The saturation field of the spin-1 Heisenberg chain with single-ion anisotropy

Each site n ∈ ℤ has a spin Sₙ of length 1 (ħ = 1), and

H = H₀ − h Sᶻ_total, with H₀ = Σₙ [Sₙ·Sₙ₊₁ + (Sᶻₙ)²].

Bracket h_sat, the least h at which the polarized state is a ground state.

Upper bounds are rounded up, after adding a tiny safety margin.

The polarized state has ⟨H₀⟩ = 2 per site. A magnon (one spin lowered by a step) of momentum k costs h + T(k), with T(k) = −3 + 2 cos k.

With u = cos k, h + T = h + 2u − 3. This is h − 1 at k = 0 and h − 5 at k = π. Over all k, the largest root in h occurs at k = π. Below it a magnon lowers the energy, so h_sat ≥ h₁ = 5, where h + T = 2(u + 1).

For each spin let ν = s − Sᶻ and β = S⁺/√(2s). Then, summing the quadratic form over sites, H = const + β†(h + T)β + V, with

V = Σₙ [νₙνₙ₊₁ + (h − 1) νₙ(νₙ − 1)/2].

At h = 5, with |A|² = A†A, β†(h + T)β = Σₙ [(1/2) |S⁺ₙ + S⁺ₙ₊₁|²]. Every part is nonnegative at h₁, so h_sat = h₁ exactly.

For comparison, H is the sum of the translates of

K = S₁·S₂ + (1/2) [(Sᶻ₁)² + (Sᶻ₂)²] − h[(1/2) (Sᶻ₁ + Sᶻ₂)],

whose polarized state lies below all its states with 1, 2, 3 and 4 magnons beyond h ≈ 5.00000, 3.414, 1.667 and 0.000, so h_sat ≤ 5.00001.

With coupling g on (Sᶻₙ)², the cluster S₁…S₄ confirms each h₁ as h_sat to 0.00001:

g | h₁ | reached at
−1 | 3 | k = π
0.25 | 4.25 | k = π
0.5 | 4.5 | k = π
1.5 | 5.5 | k = π
2 | 6 | k = π
3 | 7 | k = π